How densely can bosons fill a Landau level with some angular momenta forbidden?

Two species of bosons, in equal numbers, occupy one Landau level of the infinite plane, with magnetic length 1, and m is a pair's relative angular momentum. We bound the greatest filling ν, in particles per flux quantum, at which (a) no like pair has m = 0, and no unlike pair m = 0, 2 or 3; (b) no like pair has m = 0 or 4, and no unlike pair m = 2; (c) no like pair has m = 0, 2 or 4, and no unlike pair m = 1 or 2.

Ceilings on ν are rounded up, and ratios come from the printed numbers.

A particle has on average aₘ ≥ 0 partners of relative angular momentum m in its own species, and bₘ ≥ 0 in the other. The guiding centres Rⱼ have three nonnegative structure factors s = ⟨|Σⱼσⱼ exp(ik·Rⱼ)|²⟩/N, averaged over angles. In s₊, σ = 1 and the mean density's peak is removed; in s₋, σ = ±1 by species; and in sₓ, σ flips the species. With [f] = ∫s f exp(−x/2) dx, x = k² and Laguerre's Lₘ(x),

aₘ = ν − 2(−1)ᵐ + ([Lₘ]₊ + [Lₘ]₋)/2, bₘ = ν + ([Lₘ]₊ − [Lₘ]₋)/2, [Lₘ]ₓ = (−1)ᵐ(2 + bₘ).

The last relation holds because swapping a pair's labels is, by the statistics, swapping its positions. Likewise aₘ = 0 for odd m. A nonnegative function has a nonnegative moment, and adding amplitudes until only ν is left caps ν. Interval arithmetic proves each inequality for all x ≥ 0.

(a) a₀ = b₀ = b₂ = b₃ = 0. Laughlin's Π(zᵢ − zⱼ)², with the species apart, reaches ν = 1/2.
W₊ = L₀ ≥ 0

So 0 ≤ [W₊]₊ = 2 − 2ν, and ν ≤ 1.0000.

(b) a₀ = a₄ = b₂ = 0. Halperin's state, with powers 6 (like) and 3 (unlike), reaches ν = 2/9.
W₊ = 0.865L₀ + 0.155L₁ − 0.02L₃ = 1 − 0.095x − 0.06x²/2 + 0.02x³/6 ≥ 0
W₋ = W₊ ≥ 0

x | 0.5 | 1 | 1.6 | 4 | 7.2 | 7.3 | 7.4 | 10
W₊ | 0.945 | 0.878 | 0.785 | 0.353 | 0.005 | 0.005 | 0.005 | 0.383

So 0 ≤ [W₊]₊ + [W₋]₋ = 2.92 − 2ν, and ν ≤ 1.4600.

(c) a₀ = a₂ = a₄ = b₁ = b₂ = 0. Halperin's state, with powers 6 (like) and 3 (unlike), reaches ν = 2/9.
W₊ = 0.42L₀ + 0.24L₁ + 0.175L₂ + 0.1L₃ + 0.06L₄ + 0.02L₅ − 0.005L₇ = 1.01 − 1.195x + 0.93x²/2 − 0.365x³/6 − 0.015x⁴/24 + 0.085x⁵/120 − 0.035x⁶/720 + 0.005x⁷/5040 ≥ 0
W₋ = W₊ ≥ 0

x | 0.5 | 1 | 1.6 | 2.2 | 4 | 6.3 | 7.9 | 10
W₊ | 0.521 | 0.219 | 0.042 | 0.0004 | 0.159 | 0.123 | 0.047 | 0.620

So 0 ≤ [W₊]₊ + [W₋]₋ = 1.2 − 2.02ν, and ν ≤ 0.5941.

Optimized ceilings on ν follow, first from the pair constraints up to a given m, and last with one group of them left out.

Constraints | (a) | (b) | (c) | Time
m ≤ 3 | 1.0000 | – | – | 0.04 s
m ≤ 4 | – | 1.4575 | 0.6667 | 0.05 s
m ≤ 5 | 0.9376 | 1.3921 | 0.6667 | 0.08 s
m ≤ 7 | 0.9234 | 1.3895 | 0.5804 | 0.1 s
m ≤ 11 | 0.9164 | 1.3835 | 0.5626 | 0.2 s
m ≤ 15 | 0.9146 | 1.3787 | 0.5555 | 0.3 s
m ≤ 19 | 0.9144 | 1.3786 | 0.5550 | 0.3 s
m ≤ 19 without the statistics' zeros | 1.0001 | 1.9278 | 1.2239 | –
m ≤ 19 without aₘ ≥ 0 | 0.9222 | 1.3858 | 0.5770 | –
m ≤ 19 without bₘ ≥ 0 | 0.9329 | 1.3786 | 0.5550 | –
m ≤ 19 without sₓ ≥ 0 | 0.9873 | 1.3786 | 0.5550 | –

So the greatest filling lies (a) between 1/2 and 0.9144, a ratio of 1.83; (b) between 2/9 and 1.3786, a ratio of 6.20; (c) between 2/9 and 0.5550, a ratio of 2.50. With pair constraints alone, the relaxations' optima begin with these uncertified amplitudes, where 0 means under 0.0005:

m | 0 | 1 | 2 | 3 | 4 | 5 | 6 | 7 | 8 | 9
(a) aₘ | 0 | 0 | 2.64 | 0 | 0 | 0 | 3.00 | 0 | 3.76 | 0
(a) bₘ | 0 | 2.72 | 0 | 0 | 3.72 | 0 | 0 | 0 | 0 | 4.29
(b) aₘ | 0 | 0 | 5.45 | 0 | 0 | 0 | 2.04 | 0 | 8.06 | 0
(b) bₘ | 1.18 | 2.37 | 0 | 0.95 | 3.19 | 1.15 | 1.25 | 1.01 | 0.79 | 1.21
(c) aₘ | 0 | 0 | 0 | 0 | 0 | 0 | 5.94 | 0 | 0 | 0
(c) bₘ | 1.11 | 0 | 0 | 0.05 | 1.54 | 0.001 | 2.31 | 0.004 | 0.82 | 0.001